Spin-polarized electrons in the n = 3 Landau level at ν = 2/5 with Coulomb repulsion: bounds in the thermodynamic limit

Spin-polarized electrons are restricted to the n = 3 Landau level of the infinite plane, at filling ν = 2/5. In units of the magnetic length ℓ and e²/ℓ, the potential's Fourier transform is 2πf(q)/q with f = 1, the level's form factor is F(q) exp(−q²/4) with F = 1 − (3/2) q² + (3/8) q⁴ − (1/48) q⁶, and a uniform background cancels the q = 0 term. Bound e, the least energy per particle of a translation-invariant state.

Bounds are rounded outwards (lower ones down, upper ones up). Gaps come from the printed numbers.

A full level has the exchange energy −X, with X = ½∫ f F² exp(−q²/2) dq ≈ 0.35984 (rounded up), and uniform Hartree–Fock has e₀ = −νX ≈ −0.1439. Fourier components b_G of the local filling add Σ b_G² U(G)/(2ν), where U is the direct minus the exchange potential. These periodic states (the crystals are triangular), averaged over translations, bound e from above. Each shows its first shells with |b_G| > 0.002, with U at the unrounded G, and r collects the other shells and the rounding.
Stripes of wave number 0.85, G ≈ 0.85, 1.70, 2.55: e₀ + (5/4)·[2·0.303²·(−0.438) + 2·0.094²·(−0.329) + 2·0.062²·(−0.318) + r] ≤ −0.2617, with r ≈ −0.0056.
Electron crystal, G ≈ 1.70, 2.95, 3.41: e₀ + (5/4)·[6·0.193²·(−0.329) + 6·0.048²·(−0.305) + 6·0.018²·(−0.299) + r] ≤ −0.242, with r ≈ −0.0003.
Two-electron bubbles, G ≈ 1.20, 2.09, 2.41: e₀ + (5/4)·[6·0.177²·(−0.346) + 6·0.012²·(−0.352) + 6·0.042²·(−0.329) + r] ≤ −0.245, with r ≈ −0.0122.
Three-electron bubbles, G ≈ 0.98, 1.70, 1.97: e₀ + (5/4)·[6·0.174²·(−0.423) + 6·0.019²·(−0.329) + 6·0.047²·(−0.352) + r] ≤ −0.2624, with r ≈ −0.0126.

The pair projector on relative angular momentum m has the Fourier transform 4π L_m(q²) exp(−q²/2), with Laguerre's L_m. A positive-definite interaction costs at least its Hartree energy less its self-energy, which for that projector is ν − (−1)^m per particle. Pairs with even m don't occur, so their energies can be changed freely, and the others can be lowered. So add any pair energies w_m with w_m ≤ 0 for odd m and P(q) = f F² + 2q Σ w_m L_m(q²) ≥ 0 for q ≥ 0. Then e ≥ −X − (3/5) Σ_even w_m + (7/5) Σ_odd w_m.
With w₀, …, w₈ = −0.0458, 0, −0.0289, 0, −0.0224, −0.006, −0.0406, −0.0058, 0, Σ w_m L_m(x) = −0.1495 + 0.4616 x − 0.9541 x²/2! + 1.1646 x³/3! − 0.8644 x⁴/4! + 0.3714 x⁵/5! − 0.0812 x⁶/6! + 0.0058 x⁷/7!, at x = q². An exact root count shows P ≥ 0, with local minima of 6.8×10⁻⁵ at q ≈ 0.92, 0.00045 at q ≈ 2.21, 0.048 at q ≈ 3.38 and 4.1 at q ≈ 4.61. So e ≥ −0.35984 + (−3/5)·(−0.1377) + (7/5)·(−0.0118) ≥ −0.2938.

The table gives the best such bound, with w_m to six places, as more m are used, so its rows are separate certificates that can beat the more coarsely rounded working above. It also describes the dual optimum (uncertified): the rings where P = 0, which carry all its structure factor, and its pairs per particle in each channel, which would be 4/5 without correlations.
m ≤ | e ≥ | gap | first rings, q | pairs, m = 1, 3, … | time
0 | −0.3599 | 82% | – | – | 20 ms
2 | −0.3599 | 82% | – | – | 0.1 s
4 | −0.3599 | 82% | – | – | 50 ms
6 | −0.3599 | 82% | – | – | 50 ms
8 | −0.2936 | 26% | 0.92, 2.21, 3.38 | 0.93, 0.60, 0, 0 | 0.2 s
12 | −0.2928 | 26% | 0.92, 2.29, 3.40 | 1.01, 0.43, 0, 0 | 0.1 s
20 | −0.2928 | 26% | 0.92, 2.29, 3.40 | 1.02, 0.42, 0, 0 | 0.4 s
32 | −0.2928 | 26% | 0.92, 2.29, 3.39 | 1.01, 0.43, 0, 0 | 0.7 s
So −0.2928 ≤ e ≤ −0.2624, with the lower bound from the row m ≤ 12, whose own certificate isn't printed. Gaps are shares of e₀ − (−0.2624) = 0.1185, and include the trial state's error.

Other fillings, with m ≤ 20:
ν | e ≥ | e ≤ | best state tried
1/6 | −0.2389 | −0.2165 | two-electron bubbles
1/4 | −0.2624 | −0.2405 | two-electron bubbles
1/3 | −0.2816 | −0.2566 | three-electron bubbles
1/2 | −0.3075 | −0.2795 | stripes of wave number 0.85